A strict-correlation bound on the ground state of three electrons hopping on 8 sites of a simple cubic lattice

A finite lattice model has three spin-½ electrons, at most two per site. The sites are A (0,0,0), B (1,0,0), C (2,0,0), D (0,1,0), E (2,1,0), F (1,0,1), G (0,1,1), H (1,1,1). The softened Coulomb pair energy 500/√(r² + 9) is rounded to w = 158, 151, 144, 139, 134, 129 at squared distances r² = 1, 2, 3, 4, 5, 6. A pair on one site has w = 167. A trap 32r² around B gives the rounded site energies v = A 32, B 0, C 32, D 64, E 64, F 32, G 96, H 64. With n_i counting the particles on site i, the Hamiltonian is Ĥ = T + Σ v_i n_i + W, where W is the total repulsion and T hops with amplitude −t = −8 along the bonds AB, AD, BC, BF, CE, DG, FH, GH. E₀ is its lowest eigenvalue.

Bounds are rounded outwards (lower ones down, upper ones up). Gaps come from the printed numbers.

The pair energies are
    A   B   C   D   E   F   G   H
A 167 158 139 158 134 151 151 144
B     167 158 151 151 158 144 151
C         167 134 158 151 129 144
D             167 139 144 158 151
E                 167 144 134 151
F                     167 151 158
G                         167 158
H                             167

Upper bounds. Without hopping, a best configuration (list of occupied sites) is ABB, with repulsion 158 + 158 + 167 = 483 and site energy 32, so E₀ ≤ 515. A trial vector from diagonalizing 224 states of least |S_z| gives E₀ ≤ 491.97, with ⟨n⟩ = A 0.70, B 1.31, C 0.71, D 0.08, E 0.07, F 0.13, G 0.003, H 0.005 (rounding makes them total 3.01). Gaps are relative to the 23.03 that hopping gains.

Lower bounds. For any potential u, Ĥ = (T + Σ (v_i + u_i) n_i) + (W − Σ u_i n_i). The first part describes free fermions, and is at least the sum of its lowest filled levels, which are rounded down here. The second is classical, and is at least its minimum over the 112 configurations.
1. Take u = 0. The filled levels sum to −2·5.29 + 30.07 = 19.49. The classical minimum is 419, at ACG (tied with AEG). So E₀ ≥ 438.49 (gap 232%).
2. Take u = −v, which leaves bare hopping. The filled levels sum to −2·17.09 − 11.32 = −45.50. The classical minimum is 483 + 32 = 515, at ABB (tied with BBC and BBF). So E₀ ≥ 469.50 (gap 98%).
3. Take the mean field of the trial occupations, Σ_{j≠i} w_ij ⟨n_j⟩ + 83.5⟨n_i⟩, rounded and shifted: u = (30, 0, 29, 63, 64, 77, 52, 68). The filled levels sum to −2·2.59 + 60.43 = 55.25. The classical minimum is 427 − 204 = 223, at DEF. So E₀ ≥ 278.25 (gap 928%).
4. Maximize over u, which is Kohn–Sham theory with the strictly correlated functional, and round: u = (25, 50, 25, 13, 13, 28, 0, 14). The filled levels sum to 2·38.88 + 54.09 = 131.85. The classical minimum is 455 − 100 = 355, at ABC (tied with ABE, BBF, BBG, BBH and BCD). So E₀ ≥ 486.85 (gap 22%).

Before u is rounded, mixtures of the free ground states and of the classical minima share one density, A 0.72, B 1.21, C 0.73, D 0.08, E 0.07, F 0.19, G 0.004, H 0.01 (uncertified; rounding makes them total 3.01). The determinant of the filled levels is itself a trial state, with energy at most 494.2. The gap of 5.12 has two sources: the trial vector lies 1.33 above step 4's sum of levels and 3.79 above its classical minimum. Eight of the vector's likeliest configurations are
configuration | repulsion W | Σu | W − Σu above its minimum | probability
ABC | 158 + 139 + 158 = 455 | 100 | 0 | 0.321
ABB | 158 + 158 + 167 = 483 | 125 | 3 | 0.180
BBC | 167 + 158 + 158 = 483 | 125 | 3 | 0.178
BCF | 158 + 158 + 151 = 467 | 103 | 9 | 0.038
ABF | 158 + 151 + 158 = 467 | 103 | 9 | 0.036
ACF | 139 + 151 + 151 = 441 | 78 | 8 | 0.035
BCD | 158 + 151 + 134 = 443 | 88 | 0 | 0.030
BBD | 167 + 151 + 151 = 469 | 113 | 1 | 0.028

Changing the hopping, with u optimized anew and each gap relative to that hopping's gain:
t | E₀ ≥, with u = 0 | E₀ ≥, best u | E₀ ≤ | gap
3 | 449.0 | 507.14 | 509.55 | 44%
8 | 438.4 | 486.85 | 491.97 | 22%
10 | 432.4 | 478.12 | 483.68 | 18%
30 | 346.4 | 378.53 | 386.26 | 6.0%
100 | −31.4 | −10.21 | 1.06 | 2.2%
300 | −1160.8 | −1142.53 | −1130.29 | 0.74%